Free energy of a sixteen-vertex model on the square lattice

Each edge of the infinite square lattice is empty (0) or carries a bond (1). A vertex has Boltzmann weight 1 with no bond; 3 with two bonds at a right angle or four bonds; and is otherwise forbidden. Bound κ = lim Z^(1/N), where Z sums these weights on a rectangle of N vertices, with the outgoing edges free. The free energy per vertex is −kT ln κ.

Bounds are rounded outwards (lower ones down, upper ones up), and the gaps between them come from the printed numbers.

Let λₙ and μₙ be the growth factors of Z per row on an open strip and on a cylinder, with rows of n vertices. Building Z column by column instead uses a matrix S that is symmetric, because the weights are mirror symmetric. Rayleigh's principle for S, with half of a strip as trial vector, gives κ^(n−m) ≥ λₙ/λₘ for even m < n, and tr Sⁿ gives κⁿ ≤ μₙ for even n (Calkin–Wilf).

Each growth factor is the top eigenvalue of a transfer matrix T, in which a row stands for the n edges that lead to the next. Rows equivalent under spatial symmetry form one class. Entry (i, j) sums the weights of all rows of class j that can follow one of class i. Rows that are forbidden, or that nothing can follow, are left out.

With no vertices a row is one free edge, so λ₀ = 2.
Strip of 1, on 0, 1: T = [1 6; 6 3], so λ₁ = 2 + √37 ≈ 8.0828.
Strip of 2, on 00, 01, 11: T = [1 6 18; 3 18 9; 18 18 9] has the characteristic factor x³ − 28x² − 315x + 4050, so λ₂ ≈ 33.776.
Cylinder of 2, joined both ways round, on 00, 01, 11: T = [1 0 18; 0 18 0; 18 0 9] has the characteristic factor x² − 10x − 315, so μ₂ = 5 + 2√85 ≈ 23.439.
Strip of 3, on 000, 001, 010, 011, 101, 111: T = [1 6 0 18 9 54; 3 9 9 63 0 27; 0 18 0 0 54 27; 9 63 0 27 27 27; 9 0 54 54 0 0; 54 54 27 54 0 27] maps (27, 30, 23, 37, 25, 50) to (3798, 4239, 3240, 5157, 3483, 7047), so 3483/25 ≤ λ₃ ≤ 4239/30. Numerically, λ₃ ≈ 140.40.
Cylinder of 3, on 000, 001, 011, 111: T = [1 0 27 0; 0 18 0 27; 9 0 54 0; 0 81 0 27] has the characteristic factor x² − 45x − 1701, so μ₃ = (45 + 9√109)/2 ≈ 69.481.
Strip of 4, on 0000, 0001, 0010, 0011, 0101, 0110, 0111, 1001, 1011, 1111: T = [1 6 0 18 0 9 54 9 54 162; 3 9 9 36 27 27 162 0 27 81; 0 9 9 27 27 0 27 27 162 81; 9 36 27 162 0 27 108 27 81 81; 0 27 27 0 162 0 81 0 81 0; 9 54 0 54 0 0 0 162 162 81; 27 162 27 108 81 0 81 81 81 81; 9 0 54 54 0 162 162 0 0 81; 27 27 162 81 81 81 81 0 81 0; 162 162 162 162 0 81 162 81 0 81] maps (24, 25, 22, 34, 16, 30, 39, 32, 29, 56) to (14088, 14598, 12924, 19989, 9369, 17820, 22896, 18954, 16875, 32886), so 16875/29 ≤ λ₄ ≤ 17820/30. Numerically, λ₄ ≈ 587.16.
Cylinder of 4, on 0000, 0001, 0011, 0101, 0111, 1111: T = [1 0 36 0 0 162; 0 18 0 0 189 0; 9 0 216 0 0 81; 0 0 0 162 0 0; 0 189 0 0 162 0; 162 0 324 0 0 81] has the characteristic factor x³ − 298x² − 35019x + 4758912, so μ₄ ≈ 358.64.

Each eigenvalue lies between a Rayleigh quotient and the largest ratio (Tv)ᵢ/vᵢ of a positive vector (Collatz–Wielandt), and what follows uses those enclosures unrounded, or the exact values. The table skips some odd n, takes the best m, and gives the least gap so far in ln κ over the estimated entropy, Δ ≈ 0.38 per vertex.
n | m | κ ≥ | κ ≤ | gap/Δ | time
1 | 0 | 4.0413 | – | – | <0.01 s
2 | 0 | 4.1095 | 4.8414 | 43% | <0.01 s
3 | 2 | 4.1567 | – | 40% | <0.01 s
4 | 2 | 4.1693 | 4.3518 | 11% | <0.01 s
5 | 4 | 4.1825 | – | 10% | <0.01 s
6 | 4 | 4.1858 | 4.2647 | 4.9% | <0.01 s
8 | 6 | 4.1924 | 4.2369 | 2.8% | <0.01 s
10 | 8 | 4.1959 | 4.2246 | 1.8% | 0.01 s
12 | 10 | 4.1980 | 4.2182 | 1.3% | 0.04 s
14 | 12 | 4.1994 | 4.2144 | 0.94% | 0.1 s
16 | 14 | 4.2003 | 4.2119 | 0.73% | 0.8 s

Parity matters here: μ₃^(1/3) = 4.111 is below κ.

Altogether 1.4351 ≤ ln κ ≤ 1.4380. With all weights raised to the powers 1 ∓ 0.2, μ₁₆ gives κ ≤ 3.4119 and κ ≤ 5.2107. As ln κ is convex in that power, chords to κ ≥ 4.2003 bound its slope, the mean log weight per vertex: 1.039 ≤ ⟨ln w⟩ ≤ 1.078. So the entropy has 0.357 ≤ ln κ − ⟨ln w⟩ ≤ 0.399.